The mixture A₅B₂C in a one-dimensional trap, with contact forces

Five bosons A of mass 1, two bosons B of mass 6 and one particle C of mass 1 move in ℝ, each with p²/2m + ½mx² (ħ = ω = 1). A pair at distance r has V = −0.2δ(r) for AA, V = 0.2δ(r) for AB, V = 0.1δ(r) for AC, V = 0 for BB and V = −0.4δ(r) for BC. E is the ground-state energy.

Bounds, including those on the pairs' levels, are rounded outwards (lower ones down, upper ones up). The gap and percentages come from the printed numbers.

The total mass is 5 + 12 + 1 = 18. Post's identity makes H − 1/2 a sum of pair terms ½wp² + ½kr² + V, with k = mm′/18 and w = (m + m′)²/(18mm′). For gδ(r) the lowest level is η√(wk), where 2Γ(¾ − η/2)/Γ(¼ − η/2) = −γ and γ = g/(w³k)^¼.
pair | number | k | w | √(wk) | γ | η | level ≥
AA | 10 | 1/18 | 2/9 | 0.1111 | −1.2728 | −0.6932 | −0.0771
AB | 10 | 1/3 | 49/108 | 0.3889 | 0.4761 | 0.7243 | 0.2816
AC | 5 | 1/18 | 2/9 | 0.11111 | 0.6364 | 0.78303 | 0.0870
BB | 1 | 2 | 2/9 | 0.6667 | 0 | 0.5000 | 0.3333
BC | 2 | 1/3 | 49/108 | 0.3889 | −0.9523 | −0.2871 | −0.1117
So E ≥ 0.5 − 10 × 0.0771 + 10 × 0.2816 + 5 × 0.0870 + 0.3333 − 2 × 0.1117 = 3.0899.

The internal kinetic energy of A₅ and B₂ can be reshared, since any normalized mix of pᵢ − P/N, pⱼ − P′/N′ and two species' relative momentum is conjugate to r, with P and P′ their total momenta. A share s from N bosons of total mass M gives like pairs w = 4s/M, and n unlike pairs √w = Σ√(s(N − 1)²/Mn) + √((M + M′)²/18MM′n). A gives 0.632 (was 5/18) to AA, 0.339 (was 2/3) to AB and 0.029 (was 1/18) to AC; B gives 0.193 (was 5/18) to AB, 0.552 (was 2/3) to BB and 0.255 (was 1/18) to BC (80 ms to optimize).
pair | w, rounded down | √(wk) | γ | η | level ≥
AA | 0.632 × 4/5 ≥ 0.50560 | 0.1676 | −0.6871 | −0.0105 | −0.0018
AB | [√(0.339 × 8/25) + √(0.193 × 1/120) + √(289/10800)]² ≥ 0.28414 | 0.3078 | 0.6763 | 0.7966 | 0.2451
AC | [√(0.029 × 16/25) + √(2/25)]² ≥ 0.17562 | 0.09878 | 0.75925 | 0.8234 | 0.0813
BB | 0.552 × 1/3 ≥ 0.18400 | 0.6066 | 0 | 0.5000 | 0.3033
BC | [√(0.255 × 1/24) + √(169/432)]² ≥ 0.53077 | 0.4206 | −0.8466 | −0.1708 | −0.0719
Now E ≥ 0.5 − 10 × 0.0018 + 10 × 0.2451 + 5 × 0.0813 + 0.3033 − 2 × 0.0719 = 3.4990.

From above take exp(−½Σar²), with a = 0.1 for AA, 0.24 for AB, 0.031 for AC, 2.1 for BB and 0.59 for BC. A pair has ⟨r²⟩ = (1/2)R and ⟨δ⟩ = 1/√(πR), where R is its resistance in a network of conductances a. Modes within A have stiffness 5 × 0.1 + 2 × 0.24 + 1 × 0.031 = 1.011 and within B have stiffness 5 × 0.24 + 2 × 2.1 + 1 × 0.59 = 5.99. Energies are rounded up.
pair | R | (1/4)a(1/m + 1/m′) | (1/4)kR | ⟨V⟩ | all such pairs
AA | 2/1.011 ≈ 1.978 | 0.0500 | 0.0275 | −0.0802 | −0.0270
AB | (4/5)/1.011 + (1/2)/5.99 + 1/2.537 ≈ 1.269 | 0.0700 | 0.1058 | 0.1002 | 2.7600
AC | (4/5)/1.011 + 1/0.9461 ≈ 1.8483 | 0.0155 | 0.0257 | 0.0415 | 0.4135
BB | 2/5.99 ≈ 0.3339 | 0.1750 | 0.1670 | 0 | 0.3420
BC | (1/2)/5.99 + 1/1.3256 ≈ 0.8378 | 0.1721 | 0.0699 | −0.2465 | −0.0090
With the centre of mass, E ≤ 3.9795.

So 3.4990 ≤ E ≤ 3.9795. The gap 0.4805 is 19% of the trial state's Σ|⟨V⟩| = 2.50, and resharing closed 46% of Post's. Gaussians of the unrounded widths overshoot the reshared levels by totals of 0.1299 for AA, 0.1688 for AB, 0.0483 for AC, 0.0015 for BB and 0.1073 for BC, leaving 0.0247 for the trial state's extra kinetic energy and rounding. Attraction wins, as E is below the free 4.

Changing only AB gives:
V for AB | A's share to AB | Post | reshared | upper
−0.2δ(r) | 0.514 | 0.954 | 1.191 | 1.740
0.1δ(r) | 0.332 | 2.694 | 3.101 | 3.463
0.4δ(r) | 0.391 | 3.695 | 4.057 | 4.938